TM gap above band 6 of a rectangular photonic crystal of round rods, with plane group p2mg

Light in the plane of an infinite crystal obeys −∇²E = (2πν)² εE, for the field perpendicular to the plane, where ν is 1 over the vacuum wavelength. The cell is spanned by perpendicular vectors of lengths 1 and 1.5. With centres in fractional coordinates, ε = 16 in discs of radius 0.13 centred at (1/4, 0) and (3/4, 0); ε = 16 in discs of radius 0.09 centred at (0.05, 1/4), (0.45, 1/4), (0.55, 3/4) and (0.95, 3/4); and ε = 1 elsewhere. Bound max ν₆(k) and min ν₇(k) over the Brillouin zone.

Bounds, including that on |k|, are rounded outwards (lower ones down, upper ones up). So are the percentages that bound gap/midgap, which come from the printed bounds on ν.

Wave vectors are listed in the reciprocal basis, so exp(2πi G·r) is periodic for integers G = (h, j), and |G|² = h² + (4/9)j². The discs fill f = 2×π×0.13²/1.5 ≈ 0.07079 and 4×π×0.09²/1.5 ≈ 0.06786 of the cell. So ε has mean 3.080 and Fourier coefficients 15 × Σ f F S, where F = 2J₁(x)/x at x = 2π|G| × radius, and S is the mean of exp(−2πi G·r) over the centres. These are the first few, with each entry calculated from unrounded values:

G | G² | x | F | S | coefficient
(0, 1) | 4/9 | 0.54, 0.38 | 0.963, 0.982 | 1, 0 | 1.023
(1, 0) | 1 | 0.82, 0.57 | 0.919, 0.961 | 0, 0 | 0
(1, 1) | 13/9 | 0.98, 0.68 | 0.884, 0.943 | 0, −0.309 | −0.297
(0, 2) | 16/9 | 1.09, 0.75 | 0.859, 0.931 | 1, −1 | −0.035
(1, 2) | 25/9 | 1.36, 0.94 | 0.786, 0.893 | 0, 0 | 0
(2, 0) | 4 | 1.63, 1.13 | 0.702, 0.848 | −1, 0.809 | −0.046
(0, 3) | 4 | 1.63, 1.13 | 0.702, 0.848 | 1, 0 | 0.745

Write [g] for a function's matrix in the kept plane waves. Ritz's method, with [ε], gives upper bounds. By Cauchy–Schwarz, multiplication by a positive g is at least the operator that is [1/g]⁻¹ on those waves and 0 on the rest. Apply that to g = c − ε, with a constant c > 16. The omitted waves then decouple and see ε = c. So replacing [ε] by c − [1/g]⁻¹ gives lower bounds, so long as each omitted wave has |k + G|² ≥ cν².

Symmetry and time reversal leave 1/4 of the zone, a quadrilateral with corners Γ = (0, 0), Y = (0, 1/2), X = (1/2, 0) and S = (1/2, 1/2). There |k| ≤ 0.601, so c = (least omitted |G| − 0.601)²/0.78², rounded down, serves up to ν = 0.78. Where a coarse search puts the edges:

waves | next G² | c | ν₆ at Γ | ν₇ at Γ | time
15 | 4 | 3.21 | ≤ 0.577, no lower bound | ≤ 0.786, no lower bound | 2 ms
47 | 97/9 | 11.8 | ≤ 0.521, no lower bound | ≤ 0.742, no lower bound | 4 ms
133 | 256/9 | 36.8 | [0.485, 0.502] | [0.657, 0.684] | 21 ms
349 | 676/9 | 106 | [0.4967, 0.5002] | [0.6744, 0.6792] | 0.2 s

With 349 waves, the symmetry points and corners have:

k | vacuum ν² | ν₆ | ν₇
Γ | 0, 4/9 (×2), 1 (×2), 13/9 (×4) | [0.496, 0.501] | [0.674, 0.680]
Y | 1/9 (×2), 1 (×2), 10/9 (×4) | [0.488, 0.492] | [0.675, 0.681]
X | 1/4 (×2), 25/36 (×4), 73/36 (×4) | [0.444, 0.447] | [0.719, 0.724]
S | 13/36 (×4), 5/4 (×4) | [0.470, 0.473] | [0.723, 0.729]

The quadratic form is convex in k. So on a triangle, the top Ritz value in the centre's six lowest states is greatest at a corner, and bounds ν₆ from above. Five triangles give ν₆ ≤ 0.5283:

corners | its ν there
Γ, Y, (1/4, 1/4) | 0.5111, 0.5012, 0.4960
Γ, (1/4, 0), (1/4, 1/4) | 0.5148, 0.4818, 0.4865
(1/4, 0), X, (1/4, 1/4) | 0.4815, 0.4596, 0.4928
(1/4, 1/4), Y, S | 0.4865, 0.5283, 0.4939
(1/4, 1/4), X, S | 0.4924, 0.4613, 0.4925

For ν₇, take the lower-bound form, replace it by its tangent in k at the centre, and add a large penalty, of rank six, on its own six lowest states there. The least eigenvalue is then at most ν₇², and concave in k, so it's least at a corner. Five triangles give ν₇ ≥ 0.6549:

corners | its ν there
Γ, Y, (1/4, 1/4) | 0.6663, 0.6583, 0.6807
Γ, X, (1/4, 1/4) | 0.6549, 0.6973, 0.6865
(1/4, 1/4), Y, (1/4, 1/2) | 0.6845, 0.6670, 0.6874
(1/4, 1/4), (1/4, 1/2), S | 0.6851, 0.6876, 0.7188
(1/4, 1/4), X, S | 0.6820, 0.7090, 0.7149

Now bisect the worst cell repeatedly, each half keeping its parent's bound if that is better.

triangles | max ν₆ ≤ | min ν₇ ≥ | gap/midgap ≥ | time
2 + 2 | 0.5548 | 0.6322 | 13.0% | 0.1 s
5 + 5 | 0.5283 | 0.6549 | 21.3% | 0.4 s
20 + 20 | 0.5012 | 0.6733 | 29.3% | 1.7 s
80 + 80 | 0.5002 | 0.6744 | 29.6% | 7.3 s

So 0.5002 < ν < 0.6744 has no TM mode. Conversely ν₆ ≥ 0.4967 at Γ and ν₇ ≤ 0.6792 there too, which encloses both edges and limits the ratio to 31.1%. Before rounding, the cutoff's uncertainty in those two levels makes up nearly all of the enclosures' combined width. Those two Ritz states hold 92% and 87% of their electric energy where ε = 16.

With 147 waves and other sizes:

radius | max ν₆ | min ν₇
0.115, 0.075 | [0.527, 0.562] | [0.708, 0.737]
0.125, 0.085 | [0.493, 0.519] | [0.667, 0.708]
0.135, 0.095 | [0.464, 0.485] | [0.622, 0.658]
0.145, 0.105 | [0.438, 0.458] | [0.582, 0.615]

Raising ε anywhere lowers every frequency, so 0.562 < ν < 0.582 stays free of TM modes even if each radius errs independently by up to 0.015.